Slowest relaxation of a stirred mixture of 4 species

N particles react by
A + B ⇌ A + C, k = 3 forward, 1 back
A + C ⇌ A + D, k = 2 forward, 3 back
B + C ⇌ C + D, k = 2 forward, 1 back
B + D ⇌ 2C, k = 9 forward, 2 back
at rates k·nn′/N, or k·n(n − 1)/N for like reactants. Bound the master equation's least nonzero decay rate Δ, over all compositions, as N → ∞.

All bounds are rounded outwards (lower ones down, upper ones up). The percentage width comes from the printed bounds.

Write dp/dt = −Hp/N. Detailed balance holds at A:B:C:D = 2:1:3:2, so H is similar to a sum of positive terms hᵢⱼ, one for each pair of particles. It conserves n(B) + n(C) + n(D). Two particles: H = [[3,−1,0], [−3,3,−3], [0,−2,3]] on AB,AC,AD; H = [[2,−1], [−2,1]] on BC,CD; H = [[9,−4], [−9,4]] on BD,CC; and H = 0 on any other pair. So a pair term has norm 13.

Upper bounds. The fractions obey a′ = 0, b′ = −3ab + ac − 2bc − 9bd + 2c² + cd, c′ = 3ab − 3ac + 3ad + 18bd − 4c², d′ = 2ac − 3ad + 2bc − 9bd + 2c² − cd. Near an equilibrium, linear observables are eigenfunctions up to an error of order 1/√N, so each nonzero eigenvalue x of the linearized dynamics is at least Δ. Among the species present, its matrix is minus the Jacobian. For absent species it is instead minus the rate matrix of one such particle in that background, which counts as lost when a reaction leaves two of them. A search for equilibria with low x gave these examples. By composition A:B:C:D,
0:1:0:0 has [[3,0,0,0], [0,0,0,0], [0,0,2,0], [0,0,0,9]], x(x − 2)(x − 3)(x − 9) = 0, so Δ ≤ 2.
0:0:0:1 has [[3,0,0,0], [0,9,0,0], [0,0,1,0], [0,0,0,0]], x(x − 1)(x − 3)(x − 9) = 0, so Δ ≤ 1.
0:1:3:2 has [[0,0,0,0], [0,4,−2,1], [0,−6,4,−3], [0,2,−2,2]], x²(x² − 10x + 12) = 0, so Δ ≤ 5 − √13 ≤ 1.395.
1:3:9:6 has [[0,0,0,0], [0,75,−37,18], [0,−111,75,−57], [0,36,−38,39]]/19, x²(361x² − 3591x + 4554) = 0, so Δ ≤ 1.492.
2:1:3:2 has [[0,0,0,0], [0,15,−7,3], [0,−21,15,−12], [0,6,−8,9]]/4, x²(8x² − 78x + 117) = 0, so Δ ≤ (39 − 3√65)/8 ≤ 1.852.
1:1:3:2 has [[0,0,0,0], [0,27,−13,6], [0,−39,27,−21], [0,12,−14,15]]/7, x²(49x² − 483x + 666) = 0, so Δ ≤ (69 − 3√233)/14 ≤ 1.658.

Lower bounds. H² sums products of pair terms that coincide (≥ 0), share one particle (T) or are disjoint (R ≥ 0). If T + tR ≥ κH for n particles and some fixed t, averaging over the n-subsets of N particles gives T + tR(n − 3)/(N − 3) ≥ κH(N − 2)/(n − 2). For large N the left side is at most H², so Δ ≥ κ/(n − 2). For n = 3, κ is the least generalized eigenvalue away from the zero mode. On the classes of connected states on which H acts:
AAB,AAC,AAD: H = [[6,−2,0], [−6,6,−6], [0,−4,6]], T = [[24,−12,6], [−36,36,−36], [12,−24,30]], (κ − 3)(κ − 6) = 0, κ = 3
ABB,ABC,ABD,ACC,ACD,ADD: H = [[6,−1,0,0,0,0], [−6,8,−3,−2,−1,0], [0,−2,15,−4,−1,0], [0,−3,−9,10,−3,0], [0,−2,−3,−4,7,−6], [0,0,0,0,−2,6]], T = [[18,−8,0,2,1,0], [−48,48,−30,−8,−6,6], [0,−20,126,−40,−2,0], [18,−12,−90,66,−21,18], [12,−12,−6,−28,42,−42], [0,4,0,8,−14,18]], (κ − 2)(κ − 6)²(8κ² − 77κ + 51) = 0, κ = (77 − √4297)/16
BBC,BCD,CCC,CDD: H = [[4,−1,0,0], [−4,12,−12,−2], [0,−9,12,0], [0,−2,0,2]], T = [[8,−13,12,2], [−52,134,−132,−22], [36,−99,96,18], [8,−22,24,2]], (κ + 1)(κ² − 12κ + 9) = 0, κ = −1
BBD,BCC,BDD,CCD: H = [[18,−4,0,0], [−18,8,0,−2], [0,0,18,−4], [0,−4,−18,6]], T = [[162,−52,0,8], [−234,80,36,−22], [0,16,162,−44], [72,−44,−198,58]], (κ − 9)(κ² − 12κ + 3) = 0, κ = 6 − √33
That proves nothing.
For n = 4, t = 1, κ is the least generalized eigenvalue away from the zero mode. On the classes of connected states on which H acts:
AAAB,AAAC,AAAD: H = [[9,−3,0], [−9,9,−9], [0,−6,9]], T + R = [[72,−36,18], [−108,108,−108], [36,−72,90]], (κ − 6)(κ − 12) = 0, κ = 6
AABB,AABC,AABD,AACC,AACD,AADD: H = [[12,−2,0,0,0,0], [−12,14,−6,−4,−1,0], [0,−4,21,−4,−2,0], [0,−6,−9,16,−6,0], [0,−2,−6,−8,13,−12], [0,0,0,0,−4,12]], T + R = [[120,−40,6,8,2,0], [−240,204,−132,−64,6,12], [24,−88,342,−64,−28,12], [72,−96,−144,240,−114,72], [24,12,−84,−152,210,−228], [0,8,12,32,−76,132]], (κ − 18)(101κ⁴ − 4329κ³ + 64626κ² − 390060κ + 789480) = 0, κ = 4.242
the 10 states connected to ABBB: κ = 1.853
BBBC,BBCD,BCCC,BCDD,CCCD,CDDD: H = [[6,−1,0,0,0,0], [−6,23,−12,−2,0,0], [0,−18,18,0,−3,0], [0,−4,0,22,−12,−3], [0,0,−6,−18,15,0], [0,0,0,−2,0,3]], T + R = [[24,−26,12,2,0,0], [−156,510,−336,−84,60,6], [108,−504,384,90,−90,0], [24,−168,120,468,−288,−66], [0,180,−180,−432,294,54], [0,8,0,−44,24,6]], (κ − 6)(8κ⁴ − 383κ³ + 4733κ² − 6540κ − 4068) = 0, κ = −0.4618
BBBD,BBCC,BBDD,BCCD,BDDD,CCCC,CCDD: H = [[27,−4,0,0,0,0,0], [−27,12,0,−2,0,0,0], [0,0,36,−4,0,0,0], [0,−8,−36,19,0,−24,−4], [0,0,0,0,27,0,−4], [0,0,0,−9,0,24,0], [0,0,0,−4,−27,0,8]], T + R = [[486,−104,0,8,0,0,0], [−702,192,72,−56,0,48,8], [0,32,972,−168,0,96,16], [216,−224,−1512,566,108,−720,−96], [0,0,0,16,486,0,−88], [0,72,324,−270,0,480,36], [0,32,144,−96,−594,96,124]], κ⁶ − 95κ⁵ + 3417κ⁴ − 57861κ³ + 456606κ² − 1380204κ + 1133208 = 0, κ = 1.285
That proves nothing.

Lower bounds on Δ as n grows. Knabe's version uses only the n-particle gap ε and the pair term's norm, and the other columns are κ/(n − 2):
n | largest matrix | gap ε of H ≥ | Knabe (ε − 13)/(n − 2) | t = 0 | t = 1 | t = 100 | seconds
3 | 6 | 2.725 | none | fails (≈ −1.0) | fails (≈ −1.0) | fails (≈ −1.0) | 0.01
4 | 10 | 3.126 | none | fails (≈ −0.33) | fails (≈ −0.23) | 0.109 | 0.03
5 | 15 | 3.743 | none | fails (≈ −0.074) | 0.0577 | 0.578 | 0.04
7 | 28 | 5.363 | none | 0.140 | 0.372 | 0.900 | 0.08
10 | 55 | 8.375 | none | 0.256 | 0.625 | 0.980 | 0.1
15 | 120 | 13.6 | 3/65 | 0.319 | 0.800 | 0.9907 | 0.4
25 | 325 | 23.69 | 0.464 | 0.358 | 0.895 | 0.9950 | 3

So 0.9950 ≤ Δ ≤ 1, a width of 0.50% of the upper bound. A worst state (uncertified) at n = 25, t = 100 has mean composition ≈0:≈0:4:96%, against 0:0:0:100% for the best equilibrium above.